Bounds from concavity in the periodic Anderson model on the sawtooth chain at n = 2

Spin-½ electrons move on an infinite one-dimensional lattice with sites A and B in each cell. Each site i also has a second orbital, labelled i′. Each cell's bonds, with the far end's cell offset in brackets, are of two types:
  α (base): A–A(1), with t = 1
  β (teeth): A–B, B–A(1), with t = 1.4
Coordination numbers are 4 for A, and 2 for B.

  H = −Σ_bonds t T_ij + Σ_sites [U₂ d_i′ − v T_ii′],

with T_ij = Σ_σ (c†_iσ c_jσ + h.c.), n_i = n_i↑ + n_i↓ and d_i = n_i↑ n_i↓. Here U₂ = 4 and v = 0.75. There are n = 2 electrons per site, or 4 per cell, and e is the ground-state energy per site. What do energy bounds at other values of U₂ prove about w = ⟨∂H/∂U₂⟩ per site, in any ground state at U₂ = 4?

Bounds on e and w are rounded outwards (lower ones down, upper ones up). Gaps come from the printed numbers.

Here w = 0.5⟨d_i′ on A⟩ + 0.5⟨d_i′ on B⟩, averaged over equivalent terms. The ground state at U₂ = 4 is a trial state at any other U₂, so e(U₂) ≤ e(4) + (U₂ − 4)w. A lower bound at a larger U₂ therefore limits w from below, and one at a smaller U₂ from above.

Lower bounds come from Anderson's argument. In a symmetry-averaged state equivalent terms have equal means, so one cell of H − μ Σ (n_i + n_i′) has the same mean as any cluster operator h with the same total coefficient for each type of term. That mean is at least the lowest level of h over all particle numbers, or the sum of these if several clusters share h. The coefficients are optimized on the sites A0 B0 (I) and A0 A1 (II), and then on A0 B0 A1, in 0.3 s a point. Sites are named by position, so B1 is site B of cell 1. Upper bounds are from matrix-product states of bond dimension up to 56. The gap between the two is given relative to the energy that the upper bound gains over uncorrelated sites, filled at random so as to minimize just the on-site terms.

At U₂ = 4, with sites numbered from 1 as listed, the coefficients on two sites, at μ = 0.444, round to
  h on I = −0.364 T_11′ − 0.75 T_22′ − 2.8 T_12 + 1.687 d_1′ + 4 d_2′ − 0.345 n_1 − 0.007 n_1′ − 0.444 n_2 − 0.444 n_2′.
  h on II = −0.386(T_11′ + T_22′)/2 − T_12 + 2.313(d_1′ + d_2′)/2 − 0.099(n_1 + n_2)/2 − 0.437(n_1′ + n_2′)/2.
With 0, 1, 2, … electrons the lowest levels are about 0.00, −3.32, −6.63, −7.033, −7.035, −5.48, −3.35, −0.59, 3.21 on I; 0.00, −1.09, −2.18, −2.42, −2.590, −1.88, −1.00, 0.10, 1.24 on II. The proved minima give e ≥ [−7.0353 − 2.5904 + 0.444 × 4]/2 ≥ −3.925.

At U₂ = 8, the coefficients on two sites, at μ = 0.94, round to
  h on I = −0.29 T_11′ − 0.75 T_22′ − 2.8 T_12 + 2.07 d_1′ + 8 d_2′ − 0.83 n_1 − 0.03 n_1′ − 0.94 n_2 − 0.94 n_2′.
  h on II = −0.46(T_11′ + T_22′)/2 − T_12 + 5.93(d_1′ + d_2′)/2 − 0.11(n_1 + n_2)/2 − 0.91(n_1′ + n_2′)/2.
The levels are about 0.00, −3.80, −7.59, −8.462, −8.501, −6.85, −4.85, −2.55, 4.59 on I; 0.00, −1.13, −2.26, −2.72, −3.075, −2.19, −1.18, 1.35, 3.89 on II. The proved minima give e ≥ [−8.5007 − 3.0755 + 0.94 × 4]/2 ≥ −3.909.

The table's other lower bounds, including all those on 3 sites, come from separate certificates that are not shown. Unless stated otherwise, what follows uses the better lower bound in each row.
U₂ | lower bound, 2 sites | lower bound, 3 sites | upper bound | uncorrelated sites | gap
0 | −4.086 | −2.980 | – | – | –
1 | −3.974 | −2.694 | – | – | –
2 | −3.947 | −2.515 | −2.255 | −1.248 | 26%
3 | −3.934 | −2.416 | – | – | –
4 | −3.925 | −2.362 | −2.193 | −1.175 | 17%
6 | −3.915 | −2.310 | – | – | –
8 | −3.909 | −2.286 | −2.163 | −1.124 | 12%
12 | −3.901 | −2.264 | – | – | –
16 | −3.897 | −2.253 | – | – | –

The chords from U₂ = 4 are:
  to 0: w ≤ (−2.193 + 2.980)/4 ≤ 0.197
  to 1: w ≤ (−2.193 + 2.694)/3 ≤ 0.167
  to 2: w ≤ (−2.193 + 2.515)/2 ≤ 0.161
  to 3: w ≤ (−2.193 + 2.416) ≤ 0.223
  to 6: w ≥ (−2.310 + 2.193)/2 ≥ −0.059
  to 8: w ≥ (−2.286 + 2.193)/4 ≥ −0.024
  to 12: w ≥ (−2.264 + 2.193)/8 ≥ −0.009
  to 16: w ≥ (−2.253 + 2.193)/12 ≥ −0.005
So −0.005 ≤ w ≤ 0.161, from U₂ = 16 and 2. The trial state has 0.014 (uncertified). With two sites the range is −0.142 to 0.474. The short chord to 6 is not the best, and over so small a step the gap 0.169 amounts to 0.085 in w. The lower limit adds nothing to the obvious w ≥ 0.

At U₂ = 2 the best chords go to 16 and 0: w ≥ (−2.253 + 2.255)/14 ≥ 0.000 and w ≤ (−2.255 + 2.980)/2 ≤ 0.363, against 0.067 in the trial state.
At U₂ = 8 the best chords go to 16 and 4: w ≥ (−2.253 + 2.163)/8 ≥ −0.012 and w ≤ (−2.163 + 2.362)/4 ≤ 0.050, against 0.004 in the trial state.
These two ranges overlap, so they do not prove that w changes at all. Concavity also fills in the table: e(5) is at least the average of −2.362 and −2.310, so at least −2.336, and at most −2.193 + 1 × (0.161) ≤ −2.032.